Casimir bounds for Cr₆Fe₂ as a polyhedron of 4 triangles, 1 quadrilateral and 2 pentagons

Sites 1, 2, 4, 6, 7, 8 are Cr³⁺ (s = 3/2); sites 3, 5 are Fe³⁺ (s = 5/2). H = Σ J Sᵢ·Sⱼ over 13 bonds (model values, cm⁻¹):
J = 30 on 2–3, 3–6, 4–5, 5–8
J = 20 on 1–4, 6–7
J = 10 on 1–3, 3–4, 5–6, 5–7
J = 6 on 1–2, 2–8, 7–8
Bound E₀, the lowest of its 147,456 energies, by splitting H into solvable pieces.

Bounds are rounded outwards (lower ones down, upper ones up). Gaps, the slack and its shares come from the printed numbers.

If H is a sum of pieces, E₀ is at least the sum of their lowest eigenvalues. S(A) sums the spins on the sites A, so S(A)² = Σ s(s+1) + 2Σ Sᵢ·Sⱼ. Two such spins of sizes a and b, coupled to c (written a ⊗ b → c), have S(A)·S(B) = [c(c+1) − a(a+1) − b(b+1)]/2. Images are under (1 7)(2 8)(3 5)(4 6).

Minimizing each bond, E₀ ≥ −3×6×(3/2)×(3/2 + 1) − 4×10×(3/2)×(5/2 + 1) − 2×20×(3/2)×(3/2 + 1) − 4×30×(3/2)×(5/2 + 1) = −1057.5. That would need S₃·S(1,2,4,6) = −4×5.25 = −21, below its minimum −17.5.

A star is a site with some of its neighbours. A linear program shares the couplings among stars:
  10 S₃·S(1,2,4,6) ≥ −10×(5/2)×(6 + 1) = −175; likewise S₅·S(4,6,7,8)
  3 S₂·S(1,3,8) ≥ −3×(3/2)×(11/2 + 1) = −29.25; likewise S₈·S(2,5,7)
  3 S₂·S(1,3) ≥ −3×(3/2)×(4 + 1) = −22.5; likewise S₈·S(5,7)
  20 S₄·S(1,5) ≥ −20×(3/2)×(4 + 1) = −150; likewise S₆·S(3,7)
  14 S₂·S₃ ≥ −14×(3/2)×(5/2 + 1) = −73.5; likewise S₅·S₈
Pairs in several pieces get their full J: 2×3 = 6 on 1–2, 2–8; 14 + 10 + 2×3 = 30 on 2–3; 20 + 10 = 30 on 3–6 (and pairs equivalent by symmetry). So E₀ ≥ −2×175 − 2×29.25 − 2×22.5 − 2×150 − 2×73.5 = −900.5. No weights do better: ⟨Sᵢ·Sⱼ⟩ = −2.25 on 1–2, 2–8, 7–8; −3.75 on 1–3, 3–4, 5–6, 5–7; −2.75 on 1–4, 6–7; −5.25 on 2–3, 5–8; −4.75 on 3–6, 4–5 obeys all such inequalities at this energy. But it makes S(1,2,3)² = 16.25 + 2×(−2.25 − 3.75 − 5.25) = −6.25, below its minimum 0.75.

Adding triangles:
  6 S₄·S(1,3,5) ≥ −6×(3/2)×(13/2 + 1) = −67.5; likewise S₆·S(3,5,7)
  3 S(1,2,3)² ≥ 3×(1/2)×(3/2) = 2.25; likewise S(5,7,8)²
  2 S(1,3,4)² ≥ 2×(1/2)×(3/2) = 1.5; likewise S(5,6,7)²
  3 S₂·S(3,8) ≥ −3×(3/2)×(4 + 1) = −22.5; likewise S₈·S(2,5)
  14 S₃·S(2,6) ≥ −14×(5/2)×(3 + 1) = −140; likewise S₅·S(4,8)
  10 S₄·S(1,5) ≥ −10×(3/2)×(4 + 1) = −75; likewise S₆·S(3,7)
  7 S₂·S₃ ≥ −7×(3/2)×(5/2 + 1) = −36.75; likewise S₅·S₈
Pairs in several pieces get their full J: 6 + 4 = 10 on 1–3, 3–4; 10 + 6 + 4 = 20 on 1–4; 14 + 7 + 6 + 3 = 30 on 2–3; 2×3 = 6 on 2–8; 14 + 10 + 6 = 30 on 3–6 (and pairs equivalent by symmetry). Subtract the squares' s(s+1) terms, 20×3.75 + 10×8.75 = 162.5. So E₀ ≥ −2×67.5 + 2×2.25 + 2×1.5 − 2×22.5 − 2×140 − 2×75 − 2×36.75 − 162.5 = −838.5. Bicliques such as S(1,3)·S(2,4) gain nothing.

S(A)², S(B)² and S(A)·S(B) commute, so mixed pieces are solvable too, bonded or not:
  10 S₃·S(1,2,4,6) + 3 S(1,2,4,6)² is least at 5/2 ⊗ 4 → 3/2: 10×(−12.5) + 3×20 = −65 [2 images]
  −6 S(2,8)·S(4,6) + 3 S(2,8)² is least at 3 ⊗ 3 → 6: −6×9 + 3×12 = −18
  6 S(2,3,6)² ≥ 6×(1/2)×(3/2) = 4.5; likewise S(4,5,8)²
  8 S₄·S(1,5) ≥ −8×(3/2)×(4 + 1) = −60; likewise S₆·S(3,7)
  −6 S₄·S(6,7) + 3 S(6,7)² is least at 3/2 ⊗ 1 → 5/2: −6×1.5 + 3×2 = −3 [2 images]
  8 S₂·S₃ ≥ −8×(3/2)×(5/2 + 1) = −42; likewise S₅·S₈
  −12 S₂·S₆ ≥ −12×(3/2)×(3/2) = −27; likewise S₄·S₈
Pairs in several pieces get their full J: 8 + 2×6 = 20 on 1–4; 6 − 6 = 0 on 1–6, 2–4; 12 + 10 + 8 = 30 on 2–3, 3–6; 12 + 6 − 6 − 12 = 0 on 2–6; 2×6 − 2×6 = 0 on 4–6 (and pairs equivalent by symmetry). Subtract the squares' s(s+1) terms, 12×8.75 + 66×3.75 = 352.5. So E₀ ≥ −2×65 − 18 + 2×4.5 − 2×60 − 2×3 − 2×42 − 2×27 − 352.5 = −755.5.

Any state's mean energy bounds E₀ from above. A collinear state with 2, 4, 6, 8 down frustrates 1–3, 2–8, 5–7 and gives −4×112.5 − 2×45 − 2×37.5 − 2×13.5 + 13.5 + 2×37.5 = −553.5. In a coupled state Sᵢ acts as gᵢS(A) (projection theorem), with g = 1 at first. Joining A to B adds the energy K times the product S(A)·S(B), where K = Σ J gᵢgⱼ over the bonds between them:
  Align S(2,6) to 3: g = 1/2.
  Align S(3,7) to 4: g = 3/8 for s = 3/2 and 5/8 for s = 5/2.
  Align S(4,8) to 3: g = 1/2.
  S(4,8) with S₅, 3 ⊗ 5/2 → 1/2: product (0.75 − 12 − 8.75)/2 = −10, K = 2×30×(1/2) = 30, energy −300; g scales by (12 − 10)/0.75 = 8/3 and −5/3.
  S(2,6) with S(3,7), 3 ⊗ 4 → 1: product (2 − 12 − 20)/2 = −15, K = 2×30×(1/2)×(5/8) + 20×(3/8)×(1/2) = 22.5, energy −337.5; g scales by (12 − 15)/2 = −3/2 and 5/2.
  S(2,3,6,7) with S(4,5,8), 1 ⊗ 1/2 → 3/2: product (3.75 − 2 − 0.75)/2 = 0.5, K = 6×(−3/4)×(4/3) + 10×(4/3)×(25/16) + 10×(−5/3)×(−3/4) + 10×(−5/3)×(15/16) + 6×(15/16)×(4/3) = 461/24, energy 461/48; g scales by (2 + 0.5)/3.75 = 2/3 and 1/3.
  S₁ with S(2…8), 3/2 ⊗ 3/2 → 0: product (0 − 3.75 − 3.75)/2 = −3.75, K = 6×(−1/2) + 10×(25/24) + 20×(4/9) = 587/36, energy −2935/48.
So E₀ ≤ −300 − 337.5 + 461/48 − 2935/48 = −16537/24, with S = 0.

method | certified E₀ | relative gap to −711.75
13 bonds | ≥ −1057.50 | 49%
+ 46 stars | ≥ −900.50 | 27%
+ 4 triangles | ≥ −838.50 | 18%
+ 3 bicliques | ≥ −838.50 | 18%
13 pieces as above | ≥ −755.50 | 6.1%
best mixed pieces found (0.2 s) | ≥ −745.81 | 4.8%
SDP, ⟨O†O⟩ ≥ 0 for O linear in the spins (16 moments, <0.1 s) | ≥ −865.21 | 22%
SDP, O quadratic (230 moments, <0.1 s) | ≥ −716.53 | 0.67%
collinear | ≤ −553.50 | 22%
coupled | ≤ −689.04 | 3.2%
matrix-product state (56 multiplets kept, S = 0, 0.4 s) | ≤ −711.75 | 0

Uncertified ⟨Sᵢ·Sⱼ⟩, averaged over images, in the matrix-product state (coupled state in brackets): 0.93 (1.25) on 1–2, −1.85 (−2.34) on 1–3, −2.42 (−2.24) on 1–4, −5.07 (−4.84) on 2–3, 0.04 (−0.50) on 2–8, −0.36 (0.83) on 3–4, −4.63 (−4.84) on 3–6. The last split's slack, −711.75 + 755.5 = 43.75, divides among its pieces by how far their means in that state (from unrounded correlations) exceed their minima:
piece | mean | minimum | share with images
−6 S(2,8)·S(4,6) + 3 S(2,8)² | −6.1 | −18 | 27%
10 S₃·S(1,2,4,6) + 3 S(1,2,4,6)² | −61.1 | −65 | 18%
8 S₄·S(1,5) | −56.4 | −60 | 16%
−6 S₄·S(6,7) + 3 S(6,7)² | 0.5 | −3 | 16%
6 S(2,3,6)² | 7.2 | 4.5 | 12%
8 S₂·S₃ | −40.6 | −42 | 6%
−12 S₂·S₆ | −26.18 | −27 | 4%
Rounding makes the shares total 99%.